Density-matrix bounds for H₂CNCHO as the C1–N bond stretches, (6e, 6o)

The model geometry is C1, with these bond lengths in Å: C1–N 1.25; C2–N 1.34; C2–O 1.20; C1–H1 1.08; C1–H2 1.09; C2–H3 1.11. Angles: C2–N–C1 139°, O–C2–N 127°, H1–C1–N 119°, H2–C1–N 124°, H3–C2–N 110°. Dihedrals: O–C2–N–C1 −89°, C2–N–C1–H1 180°, H2–C1–N–C2 −1°, H3–C2–N–C1 101°. From there C1–N is set to r = 1.1, 1.25, 1.5, 1.8, 2.1, 2.5 and 3.1 Å, the pieces moving rigidly. At each point H is the Coulomb Hamiltonian of 6 electrons in the 6 natural orbitals of a singlet CASSCF/cc-pVDZ solution, with 12 inner orbitals kept full. This finite model is defined by its integrals in double precision, and its lower bounds say nothing about the continuum.

Orbitals at 1.25 Å (main atomic weights):
1: σ(C1–N); N 2p 44%, C1 2p 32%
2: π(C2–O); O 2p 67%, C2 2p 28%
3: π(C1–N); N 2p 55%, C1 2p 43%
4: π*(C1–N); C1 2p 53%, N 2p 40%
5: π*(C2–O); C2 2p 54%, O 2p 29%
6: σ*(C1–N); C1 2p 30%, C1 2s 23%, N 2p 22%

E(r) is H's lowest singlet eigenvalue, in millihartree (mEh) from −206.765 hartree. The correlation energy will mean its depth below the restricted Hartree–Fock solution of H that is reached from Φ, the closed-shell determinant of these orbitals with most weight in that state. How do the lower bounds hold up along this path, and do MP2 or coupled cluster fall below them?

Energy bounds are rounded outwards (lower ones down, upper ones up), and MP2, CCSD and CCSD(T) energies towards E. The bounds' gaps, and the percentages that follow, come from the printed numbers.

⟨H⟩ is linear in the one- and two-electron density matrices (the moments), so its minimum under conditions that every state obeys is a lower bound, here certified in interval arithmetic. The minimizing moments are called the optimum. With annihilators a, occupations n = a†a and their total N, ⟨B†B⟩ ≥ 0 for any linear combination B of monomials aa (D), a†a† (Q) or a†a (G). For aaa (T1) or a†aa (T2), the three-electron terms cancel in ⟨B†B + BB†⟩ ≥ 0. The moments are spin-invariant, and obey the sum rules ⟨X(N − 6)⟩ = ⟨XS_z⟩ = 0 for X = 1 or a†a.

Full CI gives the trial state Ψ, which is numerically exact, so the gaps below are the lower bounds' own slack.
r | natural occupations | weight of Φ | correlation energy | E ≤
1.1 Å | 1.99 1.96 1.94 0.06 0.04 0.01 | 0.94 | 79.1 | −36.270
1.25 Å | 1.98 1.94 1.93 0.07 0.06 0.02 | 0.93 | 93.4 | −94.063
1.5 Å | 1.97 1.94 1.85 0.15 0.06 0.04 | 0.88 | 124 | −52.673
1.8 Å | 1.94 1.91 1.68 0.31 0.09 0.06 | 0.78 | 173 | 37.539
2.1 Å | 1.93 1.76 1.44 0.55 0.24 0.07 | 0.61 | 223 | 98.743
2.5 Å | 1.92 1.37 1.16 0.84 0.63 0.08 | 0.35 | 199 | 120.884
3.1 Å | 1.91 1.12 1.04 0.96 0.88 0.08 | 0.22 | 174 | 120.417

Lower bounds, with each gap as a share of the correlation energy:
r | DQ | DQG | DQG+T1 | DQG+T1+T2
1.1 Å | −155.9 (151%) | −37.719 (1.8%) | −36.700 (0.54%) | −36.289 (0.024%)
1.25 Å | −259.5 (177%) | −96.30 (2.4%) | −94.817 (0.81%) | −94.111 (0.051%)
1.5 Å | −328 (222%) | −57.23 (3.7%) | −54.339 (1.3%) | −52.931 (0.21%)
1.8 Å | −476 (297%) | 28.74 (5.1%) | 34.46 (1.8%) | 36.657 (0.51%)
2.1 Å | −581 (305%) | 88.71 (4.5%) | 94.84 (1.8%) | 97.324 (0.64%)
2.5 Å | −647 (386%) | 112.90 (4.0%) | 119.138 (0.88%) | 120.234 (0.33%)
3.1 Å | −700 (472%) | 115.98 (2.6%) | 119.964 (0.26%) | 120.366 (0.029%)
mean seconds | 0.1 | 0.3 | 0.5 | 2.5

Next is the DQG optimum, uncertified. An eigenvalue is the least value of a condition's mean square over B with coefficients of norm 1 (– if above −10⁻⁵).
r | DQG gap | largest difference from Ψ's occupations | T1 eigenvalue | T2 eigenvalue | gap closed by T1
1.1 Å | 1.449 | 0.0026 | −0.0019 | −0.0042 | 70%
1.25 Å | 2.237 | 0.0052 | −0.0024 | −0.0043 | 66%
1.5 Å | 4.557 | 0.012 | −0.0063 | −0.0091 | 63%
1.8 Å | 8.799 | 0.011 | −0.013 | −0.022 | 65%
2.1 Å | 10.033 | 0.051 | −0.023 | −0.034 | 61%
2.5 Å | 7.984 | 0.043 | −0.044 | −0.073 | 78%
3.1 Å | 4.437 | 0.037 | −0.045 | −0.076 | 90%

At 1.25 Å, Ψ has the leading weights |222000⟩ 0.928, |220200⟩ 0.025, |202020⟩ 0.025 (digits are occupations of that point's natural orbitals, in order). The DQG optimum violates T1, for example on orbitals 1 [σ(C1–N)], 5 [π*(C2–O)] and 6 [σ*(C1–N)]. For B = a₆↑a₅↑a₁↑ (braces are anticommutators), {B†, B} = n₁↑n₅↑n₆↑ + (1−n₁↑)(1−n₅↑)(1−n₆↑) = 1 − n₁↑ − n₅↑ − n₆↑ + n₁↑n₅↑ + n₁↑n₆↑ + n₅↑n₆↑ has the mean 0.0006 in Ψ, but −0.0005 in that optimum. Alone, this inequality gains next to nothing.

That optimum also violates T2, for example on orbitals 1 [σ(C1–N)], 2 [π(C2–O)] and 6 [σ*(C1–N)]. For B = a†₂↑a₆↑a₁↑, {B†, B} = n₁↑(1−n₂↑)n₆↑ + (1−n₁↑)n₂↑(1−n₆↑) = n₂↑ − n₁↑n₂↑ + n₁↑n₆↑ − n₂↑n₆↑ has the mean 0.0009 in Ψ, but −0.0007 in that optimum. Alone, this inequality gains next to nothing.

At 2.1 Å, where the DQG gap is largest in mEh, Ψ has the leading weights |222000⟩ 0.613, |220200⟩ 0.202, |211110⟩ 0.064. The DQG optimum violates T2, for example on orbitals 2 [σ(C1–N)], 3 [π(C1–N)], 4 [π*(C1–N)] and 5 [σ*(C1–N)]. Take B₁ = a†₂↓a₄↑a₃↑ and B₂ = a†₄↓a₅↑a₄↑.
rounded mean of | Ψ | DQG
{B₁†, B₁} = (1−n₂↓)n₃↑n₄↑ + n₂↓(1−n₃↑)(1−n₄↑) = n₂↓ − n₂↓n₃↑ − n₂↓n₄↑ + n₃↑n₄↑ | 0.002 | −0.002
{B₂†, B₂} = n₄↑(1−n₄↓)n₅↑ + (1−n₄↑)n₄↓(1−n₅↑) | 0.002 | −0.002
{B₁†, B₂} = −[n₄↑ + (1−n₄↑)]a†₃↑a†₄↓a₅↑a₂↓ = −a†₃↑a†₄↓a₅↑a₂↓ | −0.001 | 0.010
The last column's −0.002 for B₁ is already impossible, and the cross term makes it worse. For B = B₁ − B₂, ⟨B†B + BB†⟩ = −0.002 − 0.002 − 2×0.010 = −0.024, against 0.006 in Ψ. Alone, this 2×2 block gives E ≥ 89.05, closing 3.4% of the gap.

That optimum also violates T1, for example on orbitals 2 [σ(C1–N)], 3 [π(C1–N)], 4 [π*(C1–N)] and 5 [σ*(C1–N)]. Take B₁ = a₅↓a₃↑a₂↑ and B₂ = a₄↑a₃↓a₃↑.
rounded mean of | Ψ | DQG
{B₁†, B₁} = n₂↑n₃↑n₅↓ + (1−n₂↑)(1−n₃↑)(1−n₅↓) = 1 − n₂↑ − n₃↑ − n₅↓ + n₂↑n₃↑ + n₂↑n₅↓ + n₃↑n₅↓ | 0.006 | 0.002
{B₂†, B₂} = n₃↑n₃↓n₄↑ + (1−n₃↑)(1−n₃↓)(1−n₄↑) | 0.002 | −0.001
{B₁†, B₂} = −[n₃↑ + (1−n₃↑)]a†₂↑a†₅↓a₄↑a₃↓ = −a†₂↑a†₅↓a₄↑a₃↓ | −0.001 | 0.010
The last column's −0.001 for B₂ is already impossible, and the cross term makes it worse. For B = B₁ − B₂, ⟨B†B + BB†⟩ = 0.002 − 0.001 − 2×0.010 = −0.019, against 0.010 in Ψ. Alone, this 2×2 block gives E ≥ 88.97, closing 2.6% of the gap.

At 3.1 Å, Ψ has the leading weights |211110⟩ 0.226, |222000⟩ 0.221, |220200⟩ 0.196. The DQG optimum violates T2, for example on orbitals 2 [σ(C1–N)], 3 [π(C1–N)], 4 [π*(C1–N)] and 5 [σ*(C1–N)]. Take B₁ = a†₂↓a₅↑a₃↑ and B₂ = a†₃↓a₄↑a₃↑.
rounded mean of | Ψ | DQG
{B₁†, B₁} = (1−n₂↓)n₃↑n₅↑ + n₂↓(1−n₃↑)(1−n₅↑) = n₂↓ − n₂↓n₃↑ − n₂↓n₅↑ + n₃↑n₅↑ | 0.371 | 0.465
{B₂†, B₂} = n₃↑(1−n₃↓)n₄↑ + (1−n₃↑)n₃↓(1−n₄↑) | 0.161 | 0.064
{B₁†, B₂} = −[n₃↑ + (1−n₃↑)]a†₃↓a†₅↑a₄↑a₂↓ = −a†₃↓a†₅↑a₄↑a₂↓ | 0.240 | 0.214
In the last column the cross term's size exceeds the Cauchy–Schwarz limit √(0.465×0.064) = 0.173. For B = B₁ − 2B₂, ⟨B†B + BB†⟩ = 0.465 + 4×0.064 − 4×0.214 = −0.135, against 0.055 in Ψ. Alone, this 2×2 block, the better of two tried, gives E ≥ 116.11, closing 2.9% of the gap.

MP2, CCSD (iterated from the CISD amplitudes) and CCSD(T) are floating-point values for the same H, on the restricted Hartree–Fock solution that Φ relaxes to. A value below a lower bound is marked with the first rung that shows it. A – means that the method was not run, the reference being too poor, or did not converge. Unmarked values lie above E.
r | HOMO–LUMO gap (hartree) | MP2 | CCSD | CCSD(T)
1.1 Å | 0.82 | −13.1 | −36.148 | −36.197
1.25 Å | 0.74 | −67.5 | −93.79 | −93.874
1.5 Å | 0.54 | −19.9 | −51.65 | −51.94
1.8 Å | 0.40 | 76.1 | 40.6 | 39.7
2.1 Å | 0.35 | 251.8 | 114.1 | 34.2 < DQG
2.5 Å | 0.39 | 295.5 | – | –
3.1 Å | 0.38 | 272.3 | – | –
CCSD(T) is below this H's exact energy at 2.1 Å, by at least 97.324 − 34.2 = 63.124 mEh (28% of the correlation energy).

One point's lower bound and another's upper bound enclose E(3.1 Å) − E(1.25 Å), which the trial energies put at 214.48.
conditions | at least | at most | width over that
DQG | 115.98 − (−94.063) = 210.043 | 120.417 − (−96.30) = 216.717 | 3.1%
DQG+T1 | 119.964 − (−94.063) = 214.027 | 120.417 − (−94.817) = 215.234 | 0.56%
DQG+T1+T2 | 120.366 − (−94.063) = 214.429 | 120.417 − (−94.111) = 214.528 | 0.046%
DQG proves that 1.25 Å is the lowest of these points in this orbital space, whereas DQ cannot rule out 1.1 Å, 1.5 Å, 1.8 Å, 2.1 Å, 2.5 Å or 3.1 Å.